Si–H stretches of 1,1-difluorodisilane with 3 quanta

In 1,1-difluorodisilane (SMILES F[SiH](F)[SiH3]), take 3 Si–H bonds that share their Si atom, namely those of the SiH₃ group, and no other motion. With Δrᵢ a bond's extension and Morse parameters a = 1.47 Å⁻¹, let xᵢ = aᵢΔrᵢ ∈ ℝ, pᵢ = −i∂/∂xᵢ and yᵢ = 1 − exp(−xᵢ). Masses, angles and B3LYP/def2-SVP force constants, rounded, give in cm⁻¹

H = 37.4(p₁² + p₂² + p₃²) − 0.88p₁p₂ − 0.87p₁p₃ − 0.86p₂p₃ + 33500y₁² + 33300y₂² + 33200y₃² + 510y₁y₂ + 500y₁y₃ + 530y₂y₃.

With eigenvalues E₀ ≤ E₁ ≤ … counted by multiplicity, enclose the cluster E₁₀ to E₁₉, in which the bonds share 3 quanta. All claims are about this model, not about experiment.

Bounds, including derived ones and the highest Ritz value, are rounded outwards (lower ones down, upper ones up), and the fraction paid for each cross term is rounded up. Percentages come from the printed numbers.

Uncoupled, the Morse levels are 2238.660(v + ½) − 37.4(v + ½)² for bond 1, 2231.968(v + ½) − 37.4(v + ½)² for bond 2 and 2228.614(v + ½) − 37.4(v + ½)² for bond 3. In products of those states the cluster's diagonal energies are 9590.9 for |300⟩; 9734.9 for |210⟩; 9731.6 for |201⟩; 9728.3 for |120⟩; 9800.3 for |111⟩; 9721.5 for |102⟩; 9570.9 for |030⟩; 9718.3 for |021⟩; 9714.9 for |012⟩; 9560.8 for |003⟩. Moving one quantum gives elements such as ⟨300|H|210⟩ = −7.2, ⟨210|H|201⟩ = −3.7, ⟨210|H|120⟩ = −8.3, ⟨210|H|111⟩ = −6.0 and ⟨120|H|111⟩ = −5.1; for harmonic bonds 1 and 2 with a single quantum it would be −0.44·29.88 + 255/29.88 = −4.6, where 29.88 is the geometric mean of √(33500/37.4) and √(33300/37.4). The eigenvalues of this block are the usual local-mode estimate, and are not bounds.

To count levels, pay for each cross term out of its two squares (2|ab| ≤ a² + b²). That leaves 0.976 of the pᵢ² terms and 0.984 of the yᵢ² terms, so H is at least a sum of Morse oscillators with levels 2193.869(v + ½) − 36.5024(v + ½)² for bond 1, 2187.310(v + ½) − 36.5024(v + ½)² for bond 2 and 2184.023(v + ½) − 36.5024(v + ½)² for bond 3. It gives E₁₀ ≥ 9369.2, which is 190 too low. But it has just 20 states with at most 3 quanta, and the lowest of the others, |004⟩, proves E₂₀ ≥ 11261.2.

That is 1458 above the highest Ritz value in those 20 products, 9802.79, so Temple's inequality, with that Ritz vector's variance, gives E₁₉ ≥ 9799.72. For the other levels it would divide by spacings inside the cluster. Lehmann's method needs only the outer gap: if (H − λ)(H − 11261.2) is negative on a j-dimensional space, then E_(20−j) > λ. The table gives the distance between Lehmann's and Ritz's bounds before rounding (but with their floating-point margins), for three levels and for the widest in the cluster, which is also given relative to the cluster's spread of 242.

quanta in the basis | functions | E₀ | E₁₀ | E₁₉ | widest | widest/spread | time
≤ 3 | 20 | 0.00075 | 2.3 | 3.0 | 4.5 | 1.9% | 60 ms
≤ 5 | 56 | 5.4×10⁻⁶ | 0.27 | 0.31 | 0.56 | 0.23% | 90 ms
≤ 7 | 120 | 2.8×10⁻⁷ | 0.0035 | 0.0034 | 0.0044 | 0.0018% | 300 ms
≤ 9 | 220 | 3.0×10⁻⁷ | 8.3×10⁻⁵ | 5.3×10⁻⁵ | 8.4×10⁻⁵ | 3.5×10⁻⁵% | 800 ms

The best enclosures are 3321.68975 ≤ E₀ ≤ 3321.68976 and the following. The last column is the Ritz state's weight on products with all quanta in one bond, uncertified.

level | enclosure | block's eigenvalue | which is | weight
E₁₀ | [9559.23159, 9559.23168] | 9560.196 | too high | 1.00
E₁₁ | [9569.27983, 9569.27992] | 9570.254 | too high | 1.00
E₁₂ | [9589.16300, 9589.16309] | 9590.130 | too high | 0.99
E₁₃ | [9705.57160, 9705.57169] | 9706.82 | too high | 0.004
E₁₄ | [9716.06140, 9716.06148] | 9717.14 | too high | 0.003
E₁₅ | [9719.49609, 9719.49617] | 9720.54 | too high | 0.004
E₁₆ | [9725.85675, 9725.85681] | 9726.678 | too high | 0.0003
E₁₇ | [9734.94490, 9734.94497] | 9735.711 | too high | 0.003
E₁₈ | [9741.66561, 9741.66567] | 9742.353 | too high | 0.0006
E₁₉ | [9801.70733, 9801.70739] | 9802.548 | too high | 6×10⁻⁵

The same calculation encloses the lower clusters. The lowest 3 levels of a cluster span [17.888, 17.889] with 1 quantum, [19.860, 19.861] with 2 and [29.931, 29.932] with 3. So for these Si–H bonds the span provably grows from 1 to 3 quanta.

Gaps and ratios use the printed bounds unless stated. Intermediate decimals and uncertified values are each rounded from full precision.